Closing the window from above

Example 1: CuF₂⁻ (singlet), in 6-31G

CuF₂⁻, bent to 120°. Its nuclei are fixed at these points, in Å:
Cu 0 0 0.341
F2 0 1.542 −0.549
F3 0 −1.542 −0.549
We keep 26 electrons in 34 localized RHF/6-31G orbitals, and freeze 22 core electrons. Filled in Hartree–Fock: 1 = dxy(Cu), 2 = dyz(Cu), 3 = dxz(Cu), 4 = d(Cu), 5 = sd(Cu), 6 = s(F2), 7 = p(F2), 8 = px(F2), 9 = p′(F2), 10 = s(F3), 11 = p(F3), 12 = px(F3), 13 = p′(F3). Empty: 14 = s(Cu). Outer (empty, and beyond the valence shells): 15–26 = s, px, py, pz, px′, py′, pz′, dxy, dyz, dz², dxz, dx²−y² on Cu; 27–30 = s, px, py, pz on F2; 31–34 = s, px, py, pz on F3.

H is the Hamiltonian in these orbitals, defined by its integrals rounded to doubles, and E₀ is its lowest singlet energy, in this finite basis and not the continuum. Energies are in millihartree, measured from the Hartree–Fock energy, rounded to −1837.51639 hartree. Hartree–Fock means the solution that our iterations reach, which need not be the lowest. Bounds are proved, rounding errors included, and other numbers are only computed. The bounds are rounded outwards, and the windows between them come from the printed numbers. A solve can stop short of its optimum, usually by under 0.1 millihartree, so two solves of the same program can differ slightly.

The energy of any singlet is an upper bound on E₀. There are C(34,13)·C(34,13) ≈ 8.6×10¹⁷ determinants with S_z = 0, so we use selected configuration interaction. It repeatedly adds the configurations with the largest second-order energy per determinant, and diagonalizes again. A configuration holds every determinant with given orbital occupations, so the spin can be made exact. We then round the coefficients to integers that keep it exact, and sum the density matrices in integer arithmetic.

To gauge the correlation, we look at some of the strongest pair excitations, which move both electrons of a filled orbital i to an empty one a. Each couples to Hartree–Fock by K = (ia|ia) and lies Δ above it, so mixing in that one alone changes the energy by Δ/2 − √(Δ²/4 + K²).
Pair excitations: sd(Cu) → s(Cu) has K = 93 and Δ = 578, which give −14.6; px(F3) → outer px(F3) has K = 183 and Δ = 3213, which give −10.4; dxz(Cu) → outer dxz(Cu) has K = 191 and Δ = 4674, which give −7.8; dxy(Cu) → outer dxy(Cu) has K = 190 and Δ = 4743, which give −7.6; dyz(Cu) → outer dyz(Cu) has K = 190 and Δ = 5096, which give −7.1; p′(F3) → outer pz(F3) has K = 147 and Δ = 3309, which give −6.5; d(Cu) → outer dz²(Cu) has K = 165 and Δ = 4708, which give −5.8.

How fast the energy converges depends on the orbitals, so we try several kinds at equal size, drop the worst as we go, and grow the rest. Canonical orbitals diagonalize the Fock matrix, and MP2 natural orbitals diagonalize MP2's density matrix, in both cases without mixing orbitals of different Hartree–Fock occupation. The plain natural orbitals diagonalize the whole one-electron density matrix from a rough solve of the lower-bound program in the row “T2′ in full” below. We first grow two or more small pilot states, from starting points that the rough solve suggests. In each kind of orbitals we then start from the configurations nearest the occupations of the most promising pilot. If those configurations hold more than one low state, we try up to five and keep the best. The correction is that of second-order perturbation theory, and is no bound. Where a second-order correction has too many terms to sum, we estimate it from a random sample of them.

With about 2,000 determinants:
orbitals | weight of the leading configuration | E₀ ≤ | correction | their sum
canonical | 0.92 | −322.06 | −166.06 | −488.12
MP2 natural | 0.92 | −368.47 | −137.97 | −506.44
natural | 0.90 | −340.38 | −194.87 | −535.25
localized | 0.91 | −421.45 | −75.19 | −496.64

With about 10,000 determinants:
orbitals | weight of the leading configuration | E₀ ≤ | correction | their sum
canonical | 0.90 | −419.76 | −79.20 | −498.96
MP2 natural | 0.89 | −433.32 | −67.62 | −500.94
natural | 0.87 | −431.37 | −85.84 | −517.21
localized | 0.88 | −451.89 | −44.08 | −495.97
We drop the canonical orbitals.

With about 50,000 determinants:
orbitals | weight of the leading configuration | E₀ ≤ | correction | their sum
MP2 natural | 0.86 | −454.01 | −51.24 | −505.25
natural | 0.83 | −460.51 | −53.43 | −513.94
localized | 0.84 | −472.56 | −29.29 | −501.85
We drop the MP2 natural orbitals.

With about 200,000 determinants:
orbitals | weight of the leading configuration | E₀ ≤ | correction | their sum
natural | 0.82 | −471.30 | −43.17 | −514.47
localized | 0.80 | −486.72 | −19.21 | −505.93

With about 1 million determinants:
orbitals | weight of the leading configuration | E₀ ≤ | correction | their sum
natural | 0.82 | −484.28 | −29.36 | −513.64
localized | 0.77 | −497.53 | −10.09 | −507.62

With about 3 million determinants:
orbitals | weight of the leading configuration | E₀ ≤ | correction | their sum
natural | 0.81 | −492.92 | −18.50 | −511.42
localized | 0.75 | −502.33 | −6.97 | −509.30

The best is −502.33, in localized orbitals. Extrapolating their last two energies linearly to zero correction suggests E₀ ≈ −502.33 − 6.97·4.80/3.12 = −513.05.

To see which configurations matter, we also grow a small state in the localized orbitals. It starts in the same way, but from the occupations of the best state in the last table. With about 25,000 determinants it gives E₀ ≤ −463.42, and second-order perturbation theory would lower its energy by 34.3. Here are some of its leading configurations, listing at most twelve double excitations, where ² marks two electrons.
configuration | weight
Hartree–Fock | 0.86
sd(Cu)² → s(Cu)² | 0.029
sd(Cu) → s(Cu) | 0.012
sd(Cu)² → s(Cu), outer pz(Cu) | 0.0033
px(F3), p′(F3) → outer px(F3), outer pz(F3) | 0.0022
p(F3), px(F3) → outer px(F3), outer py(F3) | 0.0019
px(F3)² → outer px(F3)² | 0.0019
dxz(Cu), d(Cu) → outer dz²(Cu), outer dxz(Cu) | 0.0016
p(F3), p′(F3) → outer py(F3), outer pz(F3) | 0.0016
s(F3), px(F3) → outer s(F3), outer px(F3) | 0.0014
dxy(Cu), dxz(Cu) → outer dxy(Cu), outer dxz(Cu) | 0.0014
dyz(Cu), dxz(Cu) → outer dyz(Cu), outer dxz(Cu) | 0.0013
dxy(Cu), dyz(Cu) → outer dxy(Cu), outer dyz(Cu) | 0.0013
dyz(Cu), sd(Cu) → s(Cu), outer py(Cu) | 0.0013
sd(Cu) → outer pz(Cu) | 7.2×10⁻⁴
sd(Cu) → outer s(Cu) | 4.5×10⁻⁴
dyz(Cu) → outer py(Cu) | 3.1×10⁻⁴
px(F3) → outer px(Cu) | 2.3×10⁻⁴
By the number of electrons moved from their Hartree–Fock orbitals:
electrons moved | determinants | weight
0 | 1 | 0.8599
1 | 158 | 0.0163
2 | 8,500 | 0.1180
3 | 2,600 | 0.0017
4 | 14,000 | 0.0041
5 | 134 | 2.3×10⁻⁵
6 | 39 | 6.2×10⁻⁶

Only a lower bound can prove how near we are to E₀.

A lower bound L comes from a semidefinite program that writes H − L as a sum of squares, plus terms that vanish at this electron number and spin. The P, Q and G conditions supply the squares O†O in which O is a sum of terms a_p a_q (P), of terms a†_p a†_q (Q), or of terms a†_p a_q and a constant (G). The T2′ condition supplies (C + u)†(C + u) + (C + v)(C + v)†, whose three-body parts cancel. Here C is a sum of cubic terms a†_p a_q a_r, and u and v are sums of single annihilators. We use the doublet part of T2′, in which C has spin ½ and is a sum of terms E_pq a_r, where E_pq = a†_p↑ a_q↑ + a†_p↓ a_q↓. The dual program minimizes the energy over one- and two-electron density matrices that give the vanishing terms a zero mean and no allowed square a negative one. No real state need have these relaxed density matrices. A square's mean is a quadratic form in its coefficients, so each condition says that this form's matrix has no negative eigenvalue. To write it, we normal-order the terms with respect to Hartree–Fock, and count distinct products of spin-orbital operators as orthonormal.

In the tables of lower bounds, each row adds its own conditions to P, Q and G. Before the bound comes the lowest eigenvalue of the added matrix at the relaxed density matrices of P, Q and G, in thousandths. A negative eigenvalue is a violation, and any above −0.05 is shown as 0.
conditions | T2′ triples | lowest eigenvalue | E₀ ≥ | window
P, Q and G alone | 0 | – | −607.99 | 105.66
T2′ in full | 39304 | −44.2 | −515.79 | 13.46
So −515.79 ≤ E₀ ≤ −502.33. If the extrapolation is right, 10.72 of that window is the trial state's error and 2.74 the lower bound's.

Example 2: BeGe at 4.10 Å (singlet), in 6-31G**

The definitions and methods carry over from above, with every symbol now referring to this example.

BeGe, with its nuclei 4.10 Å apart along z. We keep 6 electrons in 31 localized RHF/6-31G** orbitals, and freeze 30 core electrons. Filled in Hartree–Fock: 1 = s(Be), 2 = s(Ge), 3 = px(Ge). Empty: 4 = py(Be), 5 = px(Be), 6 = pz(Be), 7 = py(Ge), 8 = pz(Ge). Outer (empty, and beyond the valence shells): 9–17 = s, px, py, pz, dxy, dyz, dz², dxz, dx²−y² on Be; 18–31 = s, px, py, pz, dxy, dyz, dz², dxz, dx²−y², dxy′, dyz′, dz²′, dxz′, dx²−y²′ on Ge.

Energies are in millihartree, measured from the Hartree–Fock energy, rounded to −2089.54308 hartree.

There are C(31,3)·C(31,3) ≈ 20 million determinants with S_z = 0, so we use selected configuration interaction.

Pair excitations: s(Be) → pz(Be) has K = 75 and Δ = 306, which give −17.4; s(Be) → py(Be) has K = 74 and Δ = 303, which give −17.1; s(Be) → px(Be) has K = 73 and Δ = 307, which give −16.5; px(Ge) → py(Ge) has K = 20 and Δ = 10, which give −15.6; px(Ge) → pz(Ge) has K = 20 and Δ = 23, which give −11.6; s(Ge) → py(Ge) has K = 80 and Δ = 633, which give −10.0.

With about 4,000 determinants:
orbitals | weight of the leading configuration | E₀ ≤ | correction | their sum
canonical | 0.83 | −123.81 | −2.55 | −126.36
MP2 natural | 0.47 | −124.11 | −2.14 | −126.25
natural | 0.44 | −125.48 | −1.05 | −126.53
localized | 0.45 | −125.05 | −0.93 | −125.98

With about 20,000 determinants:
orbitals | weight of the leading configuration | E₀ ≤ | correction | their sum
canonical | 0.82 | −126.00 | −0.47 | −126.47
MP2 natural | 0.44 | −126.12 | −0.32 | −126.44
natural | 0.44 | −126.34 | −0.14 | −126.48
localized | 0.44 | −126.26 | −0.14 | −126.40
We drop the canonical orbitals.

With about 70,000 determinants:
orbitals | weight of the leading configuration | E₀ ≤ | correction | their sum
MP2 natural | 0.45 | −126.42 | −0.06 | −126.48
natural | 0.45 | −126.46 | −0.02 | −126.48
localized | 0.45 | −126.44 | −0.03 | −126.47
We drop the MP2 natural orbitals.

With about 200,000 determinants:
orbitals | weight of the leading configuration | E₀ ≤ | correction | their sum
natural | 0.45 | −126.48 | 0.00 | −126.48
localized | 0.46 | −126.47 | −0.01 | −126.48

The best is −126.48, in natural orbitals. Extrapolating their last two energies linearly to zero correction suggests E₀ ≈ −126.48 − 0.00·0.02/0.02 = −126.48.

To see which configurations matter, we also grow a small state in the localized orbitals. With about 25,000 determinants it gives E₀ ≤ −126.30, and second-order perturbation theory would lower its energy by 0.11. Here are some of its leading configurations, listing at most twelve double excitations, where ² marks two electrons.
configuration | weight
Hartree–Fock | 0.45
px(Ge)² → py(Ge)² | 0.39
s(Be)² → pz(Be)² | 0.016
s(Be)² → py(Be)² | 0.015
s(Be)² → px(Be)² | 0.015
s(Be)², px(Ge)² → pz(Be)², py(Ge)² | 0.014
s(Be)², px(Ge)² → px(Be)², py(Ge)² | 0.013
s(Be)², px(Ge)² → py(Be)², py(Ge)² | 0.013
s(Ge), px(Ge) → py(Ge), outer dxy(Ge) | 0.0086
s(Ge)², px(Ge)² → py(Ge)², pz(Ge)² | 0.0057
s(Ge)² → pz(Ge)² | 0.0055
s(Ge), px(Ge) → py(Ge), outer dxy′(Ge) | 0.0051
s(Ge), px(Ge) → pz(Ge), outer dxz(Ge) | 0.0026
px(Ge)² → py(Be), py(Ge) | 0.0020
s(Ge), px(Ge)² → py(Ge), pz(Ge), outer dyz(Ge) | 0.0019
s(Ge), px(Ge) → pz(Ge), outer dxz′(Ge) | 0.0015
By the number of electrons moved from their Hartree–Fock orbitals:
electrons moved | determinants | weight
0 | 1 | 0.4525
1 | 68 | 8.3×10⁻⁴
2 | 1,900 | 0.4827
3 | 6,700 | 0.0084
4 | 10,000 | 0.0540
5 | 4,500 | 7.7×10⁻⁴
6 | 1,800 | 8.5×10⁻⁴

Only a lower bound can prove how near we are to E₀.

The T1 condition supplies C†C + CC† with C a sum of terms a_p a_q a_r. For a singlet, T1 and T2′ each split by the spin of C, into a doublet and a quartet part. The quartet part of T2′ has no u or v, so it is plain T2.

In the tables of lower bounds, each row adds its own conditions to P, Q and G. T2′ there means its doublet part.
conditions | T2′ triples | lowest eigenvalue | E₀ ≥ | window
P, Q and G alone | 0 | – | −156.13 | 29.65
T2 quartet | – | −15.1 | −146.39 | 19.91
T2′ in full | 29791 | −49.7 | −129.90 | 3.42
So −129.90 ≤ E₀ ≤ −126.48. If the extrapolation is right, 0.00 of that window is the trial state's error and 3.42 the lower bound's.

Example 3: carbonyl fluoride, in 6-31G

The definitions and methods carry over from above, with every symbol now referring to this example.

Carbonyl fluoride (CF₂O, SMILES O=C(F)F, with its heavy atoms numbered from the left). Its nuclei are fixed at these points, in Å:
O 0 0 1.312
C 0 0 0.153
F3 0 −1.055 −0.634
F4 0 1.055 −0.634
We keep 24 electrons in 32 localized RHF/6-31G orbitals, and freeze 8 core electrons. Filled in Hartree–Fock: 1 = sp(O), 2 = py(O), 3 = σ(O–C), 4 = πx(O–C), 5 = σ(C–F3), 6 = σ(C–F4), 7 = sp(F3), 8 = px(F3), 9 = p(F3), 10 = sp(F4), 11 = px(F4), 12 = p(F4). Empty: 13 = σ*(O–C), 14 = πx*(O–C), 15 = σ*(C–F3), 16 = σ*(C–F4). Outer (empty, and beyond the valence shells): 17–20 = s, px, py, pz on O; 21–24 = s, px, py, pz on C; 25–28 = s, px, py, pz on F3; 29–32 = s, px, py, pz on F4.

Energies are in millihartree, measured from the Hartree–Fock energy, rounded to −311.47678 hartree.

There are C(32,12)·C(32,12) ≈ 5.1×10¹⁶ determinants with S_z = 0, so we use selected configuration interaction.

Pair excitations: πx(O–C) → πx*(O–C) has K = 158 and Δ = 961, which give −25.3; σ(C–F3) → σ*(C–F3) has K = 187 and Δ = 2557, which give −13.6; σ(O–C) → σ*(O–C) has K = 172 and Δ = 3370, which give −8.8; px(F3) → outer px(F3) has K = 165 and Δ = 3471, which give −7.8; py(O) → outer py(O) has K = 126 and Δ = 2854, which give −5.6.

With about 2,000 determinants:
orbitals | weight of the leading configuration | E₀ ≤ | correction | their sum
canonical | 0.92 | −300.68 | −158.98 | −459.66
MP2 natural | 0.91 | −342.47 | −121.51 | −463.98
natural | 0.91 | −339.25 | −139.37 | −478.62
localized | 0.90 | −379.25 | −78.75 | −458.00

With about 10,000 determinants:
orbitals | weight of the leading configuration | E₀ ≤ | correction | their sum
canonical | 0.90 | −397.65 | −66.02 | −463.67
MP2 natural | 0.90 | −406.11 | −58.78 | −464.89
natural | 0.90 | −404.89 | −58.76 | −463.65
localized | 0.89 | −414.94 | −48.62 | −463.56
We drop the canonical orbitals.

With about 40,000 determinants:
orbitals | weight of the leading configuration | E₀ ≤ | correction | their sum
MP2 natural | 0.88 | −422.42 | −46.72 | −469.14
natural | 0.89 | −422.25 | −46.82 | −469.07
localized | 0.88 | −431.29 | −33.49 | −464.78
We drop the natural orbitals.

With about 200,000 determinants:
orbitals | weight of the leading configuration | E₀ ≤ | correction | their sum
MP2 natural | 0.88 | −436.14 | −29.26 | −465.40
localized | 0.87 | −445.39 | −20.16 | −465.55

With about 1 million determinants:
orbitals | weight of the leading configuration | E₀ ≤ | correction | their sum
MP2 natural | 0.87 | −449.22 | −15.13 | −464.35
localized | 0.86 | −454.93 | −9.52 | −464.45

With about 3 million determinants:
orbitals | weight of the leading configuration | E₀ ≤ | correction | their sum
MP2 natural | 0.86 | −455.99 | −9.68 | −465.67
localized | 0.86 | −459.11 | −6.32 | −465.43

The best is −459.11, in localized orbitals. Extrapolating their last two energies linearly to zero correction suggests E₀ ≈ −459.11 − 6.32·4.18/3.20 = −467.37.

To see which configurations matter, we also grow a small state in the localized orbitals. With about 25,000 determinants it gives E₀ ≤ −426.49, and second-order perturbation theory would lower its energy by 37.7. Here are some of its leading configurations, listing at most twelve double excitations, where ² marks two electrons.
configuration | weight
Hartree–Fock | 0.88
πx(O–C)² → πx*(O–C)² | 0.014
σ(O–C), πx(O–C) → σ*(O–C), πx*(O–C) | 0.0045
σ(C–F3)² → σ*(C–F3)² | 0.0038
py(O), πx(O–C) → πx*(O–C), σ*(C–F3) | 0.0022
σ(C–F3), px(F3) → πx*(O–C), σ*(C–F3) | 0.0017
σ(O–C)² → σ*(O–C)² | 0.0017
σ(C–F3), px(F3) → σ*(C–F3), outer px(F3) | 0.0014
px(F4)² → outer px(F4)² | 0.0014
px(F3), p(F3) → outer px(F3), outer pz(F3) | 0.0013
py(O)² → outer py(O)² | 0.0012
py(O), πx(O–C) → outer px(O), outer py(O) | 0.0011
sp(F4), px(F4) → outer s(F4), outer px(F4) | 0.0010
πx(O–C) → πx*(O–C) | 6.0×10⁻⁴
py(O) → σ*(C–F3) | 3.2×10⁻⁴
πx(O–C) → outer px(O) | 2.9×10⁻⁴
πx(O–C) → outer px(C) | 7.4×10⁻⁵
p(F3) → σ*(C–F4) | 6.9×10⁻⁵
πx(O–C)², σ(C–F3)² → πx*(O–C)², σ*(C–F3)² | 5.9×10⁻⁵
py(O), πx(O–C)² → πx*(O–C)², σ*(C–F4) | 5.4×10⁻⁵
σ(O–C), πx(O–C)² → σ*(O–C), πx*(O–C)² | 5.2×10⁻⁵
p(F3) → σ*(O–C) | 4.0×10⁻⁵
By the number of electrons moved from their Hartree–Fock orbitals:
electrons moved | determinants | weight
0 | 1 | 0.8837
1 | 138 | 0.0031
2 | 11,000 | 0.1091
3 | 3,000 | 9.7×10⁻⁴
4 | 11,000 | 0.0032
5 | 28 | 7.0×10⁻⁶
6 | 12 | 2.7×10⁻⁶

Only a lower bound can prove how near we are to E₀.

The T1 condition supplies C†C + CC† with C a sum of terms a_p a_q a_r. For a singlet, T1 and T2′ each split by the spin of C, into a doublet and a quartet part. The quartet part of T2′ has no u or v, so it is plain T2.

In the tables of lower bounds, each row adds its own conditions to P, Q and G. T2′ there means its doublet part.
conditions | T2′ triples | lowest eigenvalue | E₀ ≥ | window
P, Q and G alone | 0 | – | −568.85 | 109.74
T1 | – | −10.0 | −535.94 | 76.83
T2′ in full | 32768 | −34.1 | −469.01 | 9.90
So −469.01 ≤ E₀ ≤ −459.11. If the extrapolation is right, 8.26 of that window is the trial state's error and 1.64 the lower bound's.

Example 4: ZnF(NH₃)⁺ with its Zn–N bond stretched to 2.30 Å (singlet), in 6-31G

The definitions and methods carry over from above, with every symbol now referring to this example.

ZnF(NH₃)⁺, bent to 120°, with its Zn–N bond stretched from 2.03 to 2.30 Å. Its nuclei are fixed at these points, in Å:
Zn 0 −0.378 −0.21
F 0 0.678 −1.556
N 0 0.48 1.924
H4 0.946 0.623 2.278
H5 −0.473 1.383 1.973
H6 −0.473 −0.137 2.584
We keep 26 electrons in 40 localized RHF/6-31G orbitals, and freeze 22 core electrons. Filled in Hartree–Fock: 1 = dxy(Zn), 2 = dx²−y²(Zn), 3 = dxz(Zn), 4 = d(Zn), 5 = d′(Zn), 6 = σ(Zn–F), 7 = σ(Zn–N), 8 = sp(F), 9 = p(F), 10 = p′(F), 11 = σ(N–H4), 12 = σ(N–H5), 13 = σ(N–H6). Empty: 14 = sp(Zn), 15 = px(Zn), 16 = p(Zn), 17 = σ*(Zn–N), 18 = σ*(N–H4), 19 = σ*(N–H5), 20 = σ*(N–H6). Outer (empty, and beyond the valence shells): 21–29 = s, px, py, pz, dxy, dyz, dz², dxz, dx²−y² on Zn; 30–33 = s, px, py, pz on F; 34–37 = s, px, py, pz on N; 38 = s on H4; 39 = s on H5; 40 = s on H6.

Energies are in millihartree, measured from the Hartree–Fock energy, rounded to −1932.88046 hartree.

There are C(40,13)·C(40,13) ≈ 1.4×10²⁰ determinants with S_z = 0, so we use selected configuration interaction.

Pair excitations: σ(N–H6) → σ*(N–H6) has K = 170 and Δ = 1880, which give −15.2; σ(N–H4) → σ*(N–H4) has K = 170 and Δ = 1878, which give −15.3; σ(N–H5) → σ*(N–H5) has K = 169 and Δ = 1877, which give −15.1; p′(F) → outer px(F) has K = 168 and Δ = 3291, which give −8.6; dxy(Zn) → outer dxy(Zn) has K = 192 and Δ = 5268, which give −7.0; dxz(Zn) → outer dxz(Zn) has K = 192 and Δ = 5296, which give −7.0.

With about 3,000 determinants:
orbitals | weight of the leading configuration | E₀ ≤ | correction | their sum
canonical | 0.93 | −334.30 | −91.57 | −425.87
MP2 natural | 0.92 | −372.27 | −65.90 | −438.17
natural | 0.92 | −358.43 | −90.87 | −449.30
localized | 0.92 | −381.95 | −64.64 | −446.59

With about 20,000 determinants:
orbitals | weight of the leading configuration | E₀ ≤ | correction | their sum
canonical | 0.91 | −390.38 | −51.14 | −441.52
MP2 natural | 0.91 | −404.48 | −45.35 | −449.83
natural | 0.91 | −398.75 | −45.24 | −443.99
localized | 0.90 | −409.37 | −35.66 | −445.03
We drop the canonical orbitals.

With about 100,000 determinants:
orbitals | weight of the leading configuration | E₀ ≤ | correction | their sum
MP2 natural | 0.89 | −421.43 | −22.98 | −444.41
natural | 0.90 | −416.95 | −26.19 | −443.14
localized | 0.89 | −422.49 | −20.20 | −442.69
We drop the natural orbitals.

With about 600,000 determinants:
orbitals | weight of the leading configuration | E₀ ≤ | correction | their sum
MP2 natural | 0.88 | −432.84 | −12.56 | −445.40
localized | 0.88 | −433.89 | −12.13 | −446.02

With about 3 million determinants:
orbitals | weight of the leading configuration | E₀ ≤ | correction | their sum
MP2 natural | 0.88 | −438.61 | −6.48 | −445.09
localized | 0.87 | −439.79 | −5.36 | −445.15

The best is −439.79, in localized orbitals. Extrapolating their last two energies linearly to zero correction suggests E₀ ≈ −439.79 − 5.36·5.90/6.77 = −444.46.

To see which configurations matter, we also grow a small state in the localized orbitals. With about 25,000 determinants it gives E₀ ≤ −411.46, and second-order perturbation theory would lower its energy by 29.0. Here are some of its leading configurations, listing at most twelve double excitations, where ² marks two electrons.
configuration | weight
Hartree–Fock | 0.90
σ(N–H6)² → σ*(N–H6)² | 0.0057
σ(N–H4)² → σ*(N–H4)² | 0.0057
σ(N–H5)² → σ*(N–H5)² | 0.0056
σ(Zn–N)² → σ*(Zn–N)² | 0.0029
dxy(Zn), dx²−y²(Zn) → outer dxy(Zn), outer dx²−y²(Zn) | 0.0017
p′(F)² → outer px(F)² | 0.0015
dxy(Zn), dxz(Zn) → outer dxy(Zn), outer dxz(Zn) | 0.0013
dx²−y²(Zn), dxz(Zn) → outer dxz(Zn), outer dx²−y²(Zn) | 0.0012
p(F), p′(F) → outer px(F), outer py(F) | 0.0011
p(F), p′(F) → outer px(F), outer pz(F) | 0.0010
σ(Zn–N), σ(N–H5) → σ*(Zn–N), σ*(N–H5) | 9.4×10⁻⁴
By the number of electrons moved from their Hartree–Fock orbitals:
electrons moved | determinants | weight
0 | 1 | 0.9012
1 | 152 | 0.0028
2 | 11,000 | 0.0932
3 | 2,800 | 3.9×10⁻⁴
4 | 11,000 | 0.0025
5 | 12 | 7.4×10⁻⁷
6 | 7 | 1.4×10⁻⁶

Only a lower bound can prove how near we are to E₀.

The T1 condition supplies C†C + CC† with C a sum of terms a_p a_q a_r. For a singlet, T1 and T2′ each split by the spin of C, into a doublet and a quartet part. The quartet part of T2′ has no u or v, so it is plain T2.

In the tables of lower bounds, each row adds its own conditions to P, Q and G. T2′ there means its doublet part.
conditions | T2′ triples | lowest eigenvalue | E₀ ≥ | window
P, Q and G alone | 0 | – | −522.20 | 82.41
T2 quartet | – | −8.8 | −492.99 | 53.20
T2′ in full | 64000 | −36.4 | −448.31 | 8.52
So −448.31 ≤ E₀ ≤ −439.79. If the extrapolation is right, 4.67 of that window is the trial state's error and 3.85 the lower bound's.

Example 5: cyanamide, in 6-31G

The definitions and methods carry over from above, with every symbol now referring to this example.

Cyanamide (CH₂N₂, SMILES NC#N, with its heavy atoms numbered from the left). Its nuclei are fixed at these points, in Å:
N1 −1.101 0.07 0
C 0.217 −0.006 0
N3 1.363 −0.008 0
H4 −1.567 −0.2 −0.853
H5 −1.567 −0.2 0.853
We keep 16 electrons in 28 localized RHF/6-31G orbitals, and freeze 6 core electrons. Filled in Hartree–Fock: 1 = sp(N1), 2 = σ(N1–C), 3 = σ(N1–H4), 4 = σ(N1–H5), 5 = σ(C–N3), 6 = π(C–N3), 7 = πz(C–N3), 8 = sp(N3). Empty: 9 = σ*(N1–C), 10 = σ*(N1–H4), 11 = σ*(N1–H5), 12 = σ*(C–N3), 13 = π*(C–N3), 14 = πz*(C–N3). Outer (empty, and beyond the valence shells): 15–18 = s, px, py, pz on N1; 19–22 = s, px, py, pz on C; 23–26 = s, px, py, pz on N3; 27 = s on H4; 28 = s on H5.

Energies are in millihartree, measured from the Hartree–Fock energy, rounded to −147.83885 hartree.

There are C(28,8)·C(28,8) ≈ 9.7×10¹² determinants with S_z = 0, so we use selected configuration interaction.

Pair excitations: πz(C–N3) → πz*(C–N3) has K = 159 and Δ = 901, which give −27.2; π(C–N3) → π*(C–N3) has K = 148 and Δ = 958, which give −22.3; σ(N1–H4) → σ*(N1–H4) has K = 168 and Δ = 1908, which give −14.7.

With about 2,000 determinants:
orbitals | weight of the leading configuration | E₀ ≤ | correction | their sum
canonical | 0.91 | −230.26 | −95.52 | −325.78
MP2 natural | 0.90 | −266.65 | −58.83 | −325.48
natural | 0.90 | −270.32 | −55.55 | −325.87
localized | 0.89 | −281.59 | −43.04 | −324.63

With about 9,000 determinants:
orbitals | weight of the leading configuration | E₀ ≤ | correction | their sum
canonical | 0.90 | −282.59 | −42.99 | −325.58
MP2 natural | 0.89 | −295.19 | −30.45 | −325.64
natural | 0.89 | −297.29 | −29.35 | −326.64
localized | 0.88 | −302.51 | −23.86 | −326.37
We drop the canonical orbitals.

With about 50,000 determinants:
orbitals | weight of the leading configuration | E₀ ≤ | correction | their sum
MP2 natural | 0.87 | −309.25 | −16.03 | −325.28
natural | 0.87 | −310.86 | −15.89 | −326.75
localized | 0.87 | −314.09 | −11.55 | −325.64
We drop the MP2 natural orbitals.

With about 300,000 determinants:
orbitals | weight of the leading configuration | E₀ ≤ | correction | their sum
natural | 0.87 | −319.00 | −8.36 | −327.36
localized | 0.86 | −320.79 | −5.07 | −325.86

With about 1 million determinants:
orbitals | weight of the leading configuration | E₀ ≤ | correction | their sum
natural | 0.86 | −322.53 | −3.95 | −326.48
localized | 0.86 | −323.45 | −3.04 | −326.49

The best so far is −323.45, in localized orbitals. Extrapolating their last two energies linearly to zero correction suggests E₀ ≈ −323.45 − 3.04·2.66/2.03 = −327.43.

In a last round we aim for about 3 million determinants, but both states fall more than 20% short. The natural orbitals give E₀ ≤ −324.10 with about 2.3 million, and the localized orbitals give E₀ ≤ −324.67 with about 2.3 million.

To see which configurations matter, we also grow a small state in the localized orbitals. With about 25,000 determinants it gives E₀ ≤ −310.28, and second-order perturbation theory would lower its energy by 16.0. Here are some of its leading configurations, listing at most twelve double excitations, where ² marks two electrons.
configuration | weight
Hartree–Fock | 0.87
π(C–N3), πz(C–N3) → π*(C–N3), πz*(C–N3) | 0.015
πz(C–N3)² → πz*(C–N3)² | 0.014
π(C–N3)² → π*(C–N3)² | 0.011
σ(N1–H4)² → σ*(N1–H4)² | 0.0052
σ(C–N3), πz(C–N3) → σ*(C–N3), πz*(C–N3) | 0.0038
σ(C–N3), π(C–N3) → σ*(C–N3), π*(C–N3) | 0.0035
σ(N1–C)² → σ*(N1–C)² | 0.0033
sp(N1), σ(N1–C) → σ*(N1–C), π*(C–N3) | 0.0022
sp(N1), σ(N1–H5) → σ*(N1–H5), outer py(N1) | 0.0017
sp(N3)² → πz*(C–N3)² | 0.0016
sp(N1)² → outer py(N1)² | 0.0016
σ(C–N3)² → σ*(C–N3)² | 0.0012
π(C–N3) → π*(C–N3) | 6.4×10⁻⁴
π(C–N3)², πz(C–N3)² → π*(C–N3)², πz*(C–N3)² | 6.0×10⁻⁴
πz(C–N3) → outer pz(N3) | 3.8×10⁻⁴
By the number of electrons moved from their Hartree–Fock orbitals:
electrons moved | determinants | weight
0 | 1 | 0.8731
1 | 116 | 0.0027
2 | 8,900 | 0.1174
3 | 3,600 | 0.0014
4 | 12,000 | 0.0054
5 | 170 | 3.5×10⁻⁵
6 | 279 | 6.0×10⁻⁵

Only a lower bound can prove how near we are to E₀.

The T1 condition supplies C†C + CC† with C a sum of terms a_p a_q a_r. For a singlet, T1 and T2′ each split by the spin of C, into a doublet and a quartet part. The quartet part of T2′ has no u or v, so it is plain T2.

In the tables of lower bounds, each row adds its own conditions to P, Q and G. T2′ there means its doublet part.
conditions | T2′ triples | lowest eigenvalue | E₀ ≥ | window
P, Q and G alone | 0 | – | −415.62 | 90.95
T2 quartet | – | −11.9 | −382.80 | 58.13
T2′ in full | 21952 | −38.2 | −329.38 | 4.71
So −329.38 ≤ E₀ ≤ −324.67. If the extrapolation is right, 2.76 of that window is the trial state's error and 1.95 the lower bound's.